Cutting a C₂₂H₁₄ anion with one pentagon, three hexagons and one heptagon into fragments: lower bounds in the Hubbard model

The neutral parent is C₂₂H₁₄, with the SMILES C1=CC2=CC=CC3=C4C(=CC=C3C2=C1)C=CC1=CC=CC=C14. Its 22 carbons, numbered in that order, have one π orbital each, and the 26 bonds are 1–2–…–14, 15–16–…–22, 1–14, 3–13, 7–12, 8–22, 9–15 and 17–22. The Hamiltonian is H = −Σ tᵢⱼhᵢⱼ + U Σ nᵢ↑nᵢ↓, where hᵢⱼ = Σσ (c†ᵢσ cⱼσ + h.c.) hops along a bond. The hopping tᵢⱼ is 0.9 on 3–13, and 1 on the other bonds, with U = 2.

We bound E₀, the lowest energy of this finite lattice model with 23 π electrons, using interacting pieces of at most seven atoms.

Bounds are rounded outwards (lower ones down, upper ones up, after a tiny safety margin that can shift even round values), unless marked “about”. Gaps and percentages come from the printed numbers.

From above, the best determinant found gives −18.302 and a matrix-product state of bond dimension 300 gives E₀ ≤ −19.614, with a hopping energy of −28.9. For a lower bound, put xᵢ = nᵢ − 1 and qᵢ = xᵢ²/2. Since Σxᵢ = 1, the on-site terms equal 2Σqᵢ + 1, and any multiple μ(Σxᵢ − 1) can be subtracted. If H is cut into pieces, E₀ is at least the sum of their lowest eigenvalues, each taken over all electron numbers N and spins S (Anderson's bound).

Start with the bonds. Each term is shared equally among those of the 26 pieces that contain it. Here μ = 2.4, which leaves a constant of 3.4. Like pieces share a row.

piece | how many | N, S | energy ≥
−h₁₂ + q₁ + q₂ − 1.2(x₁ + x₂) | 9 | 3, 1/2 | −1.701
−h₂₃ + q₂ + (2/3)q₃ − 1.2x₂ − 0.8x₃ | 10 | 2, 0 | −1.653
−0.9h₃,₁₃ + (2/3)(q₃ + q₁₃) − 0.8(x₃ + x₁₃) | 1 | 2, 0 | −1.498
−h₇₈ + (2/3)(q₇ + q₈) − 0.8(x₇ + x₈) | 6 | 2, 0 | −1.695

So E₀ ≥ 3.4 − 9×1.701 − 10×1.653 − 1.498 − 6×1.695 = −40.107. The pieces' ground states disagree: ⟨q₂⟩ is 0.206 in {2, 3} but 0.250 in {1, 2} (the trial state has 0.194). Moving a little of a term to the piece where it contributes the higher energy raises the sum.

The next table tunes the shares, then adds a free-electron piece that spans the whole graph (its minimum is −Σ|one-electron levels|), and then lets overlapping pieces trade terms Sᵢ·Sⱼ, xᵢxⱼ and longer hops that cancel in the sum. Each entry has its own tuned μ.

pieces | how many | atoms in each | equal | tuned | free piece | trades | gap/hopping energy | seconds
bonds | 26 | 2 | −39.06 | −38.85 | −26.00 | −26.00 | 22% | 6.6
stars (an atom and its neighbours) | 22 | 3–4 | −24.54 | −23.05 | −22.68 | −22.35 | 9.5% | 13
connected triples | 38 | 3 | −27.33 | −26.20 | −23.52 | −23.22 | 12% | 16
pentagons, hexagons and heptagons | 5 | 5–7 | −24.02 | −23.74 | −21.97 | −21.70 | 7.2% | 64
connected sets of four | 65 | 4 | −27.75 | −22.64 | −22.31 | −21.45 | 6.4% | 130
bonds with all their neighbours | 26 | 4–6 | −24.75 | −22.48 | −22.13 | −20.76 | 4.0% | 110

For the bonds with all their neighbours, the three steps remove 44%, 7% and 27% of the equal shares' gap. The connected sets of four end above the pentagons, hexagons and heptagons, although the latter have up to seven atoms. Without the free piece, the tuned bonds do worse than simply dropping U, which gives about −30.25.

Here is a whole certificate on the pentagons, hexagons and heptagons, with the shares from the column “free piece” rounded. Here μ = 0.5, which leaves a constant of 1.5. A piece's slack is its mean in the trial state less its bound.

piece | copies | N, S | energy ≥ | slack
−0.8(h₁₂ + h₁,₁₄) − 0.6(h₂₃ + h₁₃,₁₄) − 0.2h₃,₁₃ + 2(q₁ + q₂ + q₁₄) + 1.1q₃ + 1.3q₁₃ − 0.4(x₁ + x₂ + x₁₄) − 0.1x₁₃ | 1 | 6, 0 | −2.298 | 0.203
−0.6(h₃₄ + h₆₇) − 0.3(h₃,₁₃ + h₁₂,₁₃) − 0.9h₄₅ − 0.8h₅₆ − 0.4h₇,₁₂ + 0.9q₃ + 2(q₄ + q₅ + q₆) + 1.6q₇ + q₁₂ + 0.7q₁₃ − 0.3x₃ − 0.4(x₄ + x₅ + x₆) − 0.2(x₇ + x₁₃) − 0.1x₁₂ | 1 | 7, 1/2 | −2.859 | 0.418
−0.2h₇₈ − 0.1h₇,₁₂ − 0.3h₈₉ − 0.5(h₉,₁₀ + h₁₁,₁₂) − 0.7h₁₀,₁₁ + 0.4q₇ + 1.4q₈ + 1.1q₉ + 2(q₁₀ + q₁₁) + q₁₂ − 0.2x₇ − 0.3(x₈ + x₉ + x₁₂) − 0.4(x₁₀ + x₁₁) | 1 | 6, 0 | −1.610 | 0.419
−0.1(h₈₉ + h₈,₂₂) − 0.5(h₉,₁₅ + h₁₆,₁₇) − 0.8h₁₅,₁₆ − 0.2h₁₇,₂₂ + 0.6q₈ + 0.9q₉ + 2(q₁₅ + q₁₆) + 1.1q₁₇ + 0.4q₂₂ − 0.2(x₈ + x₉ + x₁₇ + x₂₂) − 0.4(x₁₅ + x₁₆) | 1 | 7, 1/2 | −1.637 | 0.385
−0.5(h₁₇,₁₈ + h₂₁,₂₂) − 0.2h₁₇,₂₂ − 0.9(h₁₈,₁₉ + h₂₀,₂₁) − h₁₉,₂₀ + 0.9q₁₇ + 2(q₁₈ + q₁₉ + q₂₀ + q₂₁) + 1.6q₂₂ − 0.3(x₁₇ + x₂₂) − 0.5(x₁₈ + x₁₉ + x₂₁) − 0.4x₂₀ | 1 | 6, 0 | −3.232 | 0.265
−0.2(h₁₂ + h₁,₁₄ + h₅₆ + h₁₅,₁₆) − 0.4(h₂₃ + h₃₄ + h₃,₁₃ + h₆₇ + h₁₃,₁₄) − 0.1(h₄₅ + h₁₈,₁₉ + h₂₀,₂₁) − 0.8h₇₈ − 0.5(h₇,₁₂ + h₉,₁₀ + h₉,₁₅ + h₁₁,₁₂ + h₁₆,₁₇ + h₁₇,₁₈ + h₂₁,₂₂) − 0.6(h₈₉ + h₁₇,₂₂) − 0.9h₈,₂₂ − 0.3h₁₀,₁₁ − 0.7h₁₂,₁₃ − 0.1(x₁ + x₂ + x₄ + x₅ + x₆ + x₇ + x₁₀ + x₁₁ + x₁₂ + x₁₄ + x₁₅ + x₁₆ + x₂₀) − 0.2(x₃ + x₁₃) | 1 | free | −11.999 | 0.831

So E₀ ≥ 1.5 − 2.298 − 2.859 − 1.610 − 1.637 − 3.232 − 11.999 = −22.135. The slacks add up to 2.521, which is this certificate's gap, and 33% of that lies in the free piece. The best entry in the table of all the cuts gives −20.76 ≤ E₀ ≤ −19.614.